Three lower bounds compared for a linear rotor in an axial field

A linear rotor has H = L² + V with V = −cos θ − 4 cos³θ, in units of its rotational constant. E₀ is its lowest energy with L_z = 2. Bound E₀ by a solvable potential, by a factorization and by Temple's inequality.

Bounds are rounded outwards (lower ones down, upper ones up), and energy variances are rounded up. Gaps, percentages and ratios of misses come from the rounded numbers as printed.

Writing ψ = f(θ) sin²θ e^(2iϕ) turns H into −∇² + V on f, where ∇²f = f″ + 5f′ cot θ, with weight sin⁵θ, and V gains the constant 6. With c = cos θ ∈ [−1, 1] and the constant 6 included, V = −4c³ − c + 6.

Without V, level n is n(n + 5). Since
  V − 1 = −4c³ − c + 5 = (1 − c)[4(c + 1/2)² + 4] ≥ 0
min–max gives E₀ ≥ 1.

For real W(θ), integrating ‖f′ + Wf‖² by parts gives H = A†A + U, with A = d/dθ + W and U = V + div W − W², where div W = W′ + 5W cot θ. As A†A ≥ 0, E₀ ≥ inf U, and a number lies under U if the difference can be written with no negative term. With W = (bc² + a) sin θ, U = b²c⁶ + (2ab − b²)c⁴ + (8b − 4)c³ + (a² − 2ab)c² + (6a − 2b − 1)c + 6 − a², and inf U is largest near a = 0.334 and b = 0.497. For W = (c²/2 + 1/3) sin θ,
  div W = 4c³ + c and W² = −c⁶/4 − c⁴/12 + 2c²/9 + 1/9
  U = c⁶/4 + c⁴/12 − 2c²/9 + 53/9
  U − 4249/729 = c⁶/4 + c⁴/12 − 2c²/9 + 44/729 = (c² − 4/9)²(c²/4 + 11/36) ≥ 0
so E₀ ≥ 4249/729 > 5.828.

Let E₁ be the next level in this sector. Without V, level n is n(n + 5). Since
  V − 1 = −4c³ − c + 5 = (1 − c)[4(c + 1/2)² + 4] ≥ 0
min–max gives E₁ ≥ 6 + 1 = 7. If E₁ ≥ ρ, then (H − E₀)(H − ρ) ≥ 0, so a state of mean energy η < ρ and variance σ² gives Temple's bounds η − σ²/(ρ − η) ≤ E₀ ≤ η.

For f = 1 + c/3, (H − 6)f = −4c⁴/3 − 4c³ − c²/3 + c. Averaging over the normalized measure, ⟨cⁿ⁺²⟩/⟨cⁿ⟩ = (n + 1)/(n + 7) and odd moments vanish, so ⟨c²⟩ = 1/7, ⟨c⁴⟩ = 1/21, ⟨c⁶⟩ = 5/231 and ⟨c⁸⟩ = 5/429. Then
  ‖f‖² = ⟨c²/9 + 2c/3 + 1⟩ = 1/63 + 1 = 64/63
  (f, (H − 6)f) = ⟨−4c⁵/9 − 8c⁴/3 − 37c³/9 + c⟩ = −8/63
  ‖(H − 6)f‖² = ⟨16c⁸/9 + 32c⁷/3 + 152c⁶/9 − 71c⁴/9 − 2c³/3 + c²⟩ = 80/3861 + 760/2079 − 71/189 + 1/7 = 4148/27027
so η = 6 + (−8/63)/(64/63) = 47/8 and σ² = (4148/27027)/(64/63) − (1/8)² < 0.136. Thus E₀ ≥ 47/8 − 0.136/(7 − 47/8) = 51787/9000 > 5.754.

So 5.828 ≤ E₀ ≤ 5.875, a gap of 0.43% of the height above the bottom of the well (10.9). Numerically (uncertified) E₀ ≈ 5.8657. On the same scale the lower bounds 1.000, 5.828 and 5.754 miss it by 45%, 0.35% and 1.0%, and the upper by 0.085%. Here the factorization comes 0.1117/0.0377 ≈ 3.0 times closer than Temple's inequality.